Anticommuting sets for the transverse-field Ising model on a bow tie

Each site has a spin ½ with Pauli matrices X, Y, Z, and a string is a product of these. Enclose the lowest eigenvalue E₀ of
  (a) H = −3Z₁Z₂ − 3Z₁Z₃ − 3Z₂Z₃ − 3Z₃Z₄ − 3Z₃Z₅ − 3Z₄Z₅ − X₁ − X₂ − X₃ − X₄ − X₅
  (b) H = Z₁Z₂ + 4Z₁Z₃ + 4Z₂Z₃ + 4Z₃Z₄ + 4Z₃Z₅ + Z₄Z₅ − 5X₁ − 5X₂ − 5X₃ − 5X₄ − 5X₅

Bounds are rounded outwards (lower ones down, upper ones up). Percentages come from the rounded numbers as printed.

(a) Giving each term its own lowest eigenvalue, E₀ ≥ −23. These terms anticommute:
  Z₁Z₂ with X₁, X₂
  Z₁Z₃ with X₁, X₃
  Z₂Z₃ with X₂, X₃
  Z₃Z₄ with X₃, X₄
  Z₃Z₅ with X₃, X₅
  Z₄Z₅ with X₄, X₅
A sum Σ aP of mutually anticommuting strings squares to Σ a², so it is at least −√(Σ a²). Splitting the terms into such groups,
  −X₁ − 3Z₁Z₂ ≥ −√(1 + 9) = −√10
  −X₂ − 3Z₂Z₃ ≥ −√(1 + 9) = −√10
  −X₃ − 3Z₁Z₃ ≥ −√(1 + 9) = −√10
  −X₄ − 3Z₃Z₄ ≥ −√(1 + 9) = −√10
  −X₅ − 3Z₃Z₅ ≥ −√(1 + 9) = −√10
  −3Z₄Z₅ ≥ −3
and E₀ ≥ −3 − 5√10 ≥ −18.8114.

Putting a = ⟨P⟩ gives Σ⟨P⟩² ≤ 1 on any such set. These inequalities can be added with weights, even where the sets overlap. The weighted sets
  2 × {Z₁Z₂, X₁}
  1 × {Z₁Z₃, X₁}
  1 × {Z₁Z₃, X₃}
  2 × {Z₂Z₃, X₂}
  1 × {Z₃Z₄, X₃}
  1 × {Z₃Z₄, X₄}
  2 × {Z₃Z₅, X₅}
  2 × {Z₄Z₅, X₄}
add up to 2⟨Z₁Z₂⟩² + 2⟨Z₁Z₃⟩² + 2⟨Z₂Z₃⟩² + 2⟨Z₃Z₄⟩² + 2⟨Z₃Z₅⟩² + 2⟨Z₄Z₅⟩² + 3⟨X₁⟩² + 2⟨X₂⟩² + 2⟨X₃⟩² + 3⟨X₄⟩² + 2⟨X₅⟩² ≤ 12. By Cauchy–Schwarz, with each squared coupling divided by its coefficient in that sum,
  ⟨H⟩² ≤ 12·(9/2 + 9/2 + 9/2 + 9/2 + 9/2 + 9/2 + 1/3 + 1/2 + 1/2 + 1/3 + 1/2) = 350,
so E₀ ≥ −5√14 ≥ −18.7083.

For an upper bound, take these blocks side by side (unnormalized, with Z = 1 on ↑):
  |↑↓⟩ + |↓↑⟩ + 7|↓↓⟩ on sites 1 and 2, with ⟨X₁⟩ = ⟨X₂⟩ = 14/51, ⟨Z₁⟩ = ⟨Z₂⟩ = −49/51, ⟨Z₁Z₂⟩ = 47/51
  |↓↑↓⟩ + |↓↓↑⟩ + 7|↓↓↓⟩ on sites 3, 4 and 5, with ⟨X₃⟩ = 0, ⟨Z₃⟩ = −1, ⟨X₄⟩ = ⟨X₅⟩ = 14/51, ⟨Z₃Z₄⟩ = ⟨Z₃Z₅⟩ = 49/51, ⟨Z₄Z₅⟩ = 47/51
A term's mean is the product of its parts' means in the blocks. This gives ⟨H⟩ = −3·(47/51) − 3·(−49/51)·(−1) − 3·(−49/51)·(−1) − 3·(49/51) − 3·(49/51) − 3·(47/51) − 14/51 − 14/51 − 14/51 − 14/51 = −926/51 ≤ −18.1568.

Hence −18.7083 ≤ E₀ ≤ −18.1568, a gap of 3.0% of the trial energy's depth below the spectrum's mean (at 0). Numerically (uncertified) E₀ ≈ −18.3775, so the lower bound has 60% of the slack. In the numerical ground state the sets have Σ⟨P⟩² ≈ 0.97, 0.99, 0.97, 0.99, 0.97, 0.99, 0.99, 0.97. Equality in the bound would need, among other things, ⟨X₃⟩ ≈ 0.32, ⟨X₂⟩ ≈ 0.32 and ⟨X₅⟩ ≈ 0.32, where that state has 0.09, 0.17 and 0.17.

(b) Term by term, E₀ ≥ −43. Grouping the terms,
  −5X₁ + Z₁Z₂ ≥ −√(25 + 1) = −√26
  −5X₂ + 4Z₂Z₃ ≥ −√(25 + 16) = −√41
  −5X₃ + 4Z₁Z₃ ≥ −√(25 + 16) = −√41
  −5X₄ + 4Z₃Z₄ ≥ −√(25 + 16) = −√41
  −5X₅ + 4Z₃Z₅ ≥ −√(25 + 16) = −√41
  Z₄Z₅ ≥ −1
and E₀ ≥ −1 − √26 − 4√41 ≥ −31.7116.

The weighted sets
  1 × {Z₁Z₂, X₁}
  3 × {Z₁Z₃, X₁}
  2 × {Z₁Z₃, X₃}
  4 × {Z₂Z₃, X₂}
  2 × {Z₃Z₄, X₃}
  3 × {Z₃Z₄, X₄}
  4 × {Z₃Z₅, X₅}
  1 × {Z₄Z₅, X₄}
add up to ⟨Z₁Z₂⟩² + 5⟨Z₁Z₃⟩² + 4⟨Z₂Z₃⟩² + 5⟨Z₃Z₄⟩² + 4⟨Z₃Z₅⟩² + ⟨Z₄Z₅⟩² + 4⟨X₁⟩² + 4⟨X₂⟩² + 4⟨X₃⟩² + 4⟨X₄⟩² + 4⟨X₅⟩² ≤ 20. By Cauchy–Schwarz,
  ⟨H⟩² ≤ 20·(1 + 16/5 + 16/4 + 16/5 + 16/4 + 1 + 25/4 + 25/4 + 25/4 + 25/4 + 25/4) = 953,
so E₀ ≥ −√953 ≥ −30.8707.

For an upper bound, start from the state with X₁ = X₂ = X₃ = X₄ = X₅ = 1. With c = cos θ and s = sin θ, U = exp(iθG/2) has U†PU = cP + i·sPG if P anticommutes with G. Apply U in turn for
  G = Y₁Z₃, c₁ = 12/13, s₁ = −5/13
  G = Z₃Y₄, c₂ = 12/13, s₂ = −5/13
  G = Y₂Z₃, c₃ = 12/13, s₃ = −5/13
  G = Z₃Y₅, c₄ = 12/13, s₄ = −5/13
Only products of the fixed strings have nonzero means in the starting state, so ⟨Z₁Z₂⟩ = s₁s₃ = 25/169, ⟨Z₁Z₃⟩ = s₁ = −5/13, ⟨Z₂Z₃⟩ = s₃ = −5/13, ⟨Z₃Z₄⟩ = s₂ = −5/13, ⟨Z₃Z₅⟩ = s₄ = −5/13, ⟨Z₄Z₅⟩ = s₂s₄ = 25/169, ⟨X₁⟩ = c₁ = 12/13, ⟨X₂⟩ = c₃ = 12/13, ⟨X₃⟩ = c₁c₂c₃c₄ = 20736/28561, ⟨X₄⟩ = c₂ = 12/13, ⟨X₅⟩ = c₄ = 12/13. This gives ⟨H⟩ = 25/169 + 4·(−5/13) + 4·(−5/13) + 4·(−5/13) + 4·(−5/13) + 25/169 − 5·(12/13) − 5·(12/13) − 5·(20736/28561) − 5·(12/13) − 5·(12/13) ≤ −27.9496.

Hence −30.8707 ≤ E₀ ≤ −27.9496, a gap of 10% of the trial energy's depth below the spectrum's mean (at 0). Numerically E₀ ≈ −28.0199, so the lower bound has 98% of the slack. In the ground state the sets have Σ⟨P⟩² ≈ 0.86, 0.99, 0.70, 0.99, 0.70, 0.99, 0.99, 0.86. Equality in the bound would need, among other things, ⟨Z₂Z₃⟩ ≈ −0.65, ⟨Z₃Z₅⟩ ≈ −0.65 and ⟨Z₁Z₂⟩ ≈ −0.65, where that state has −0.38, −0.38 and 0.13.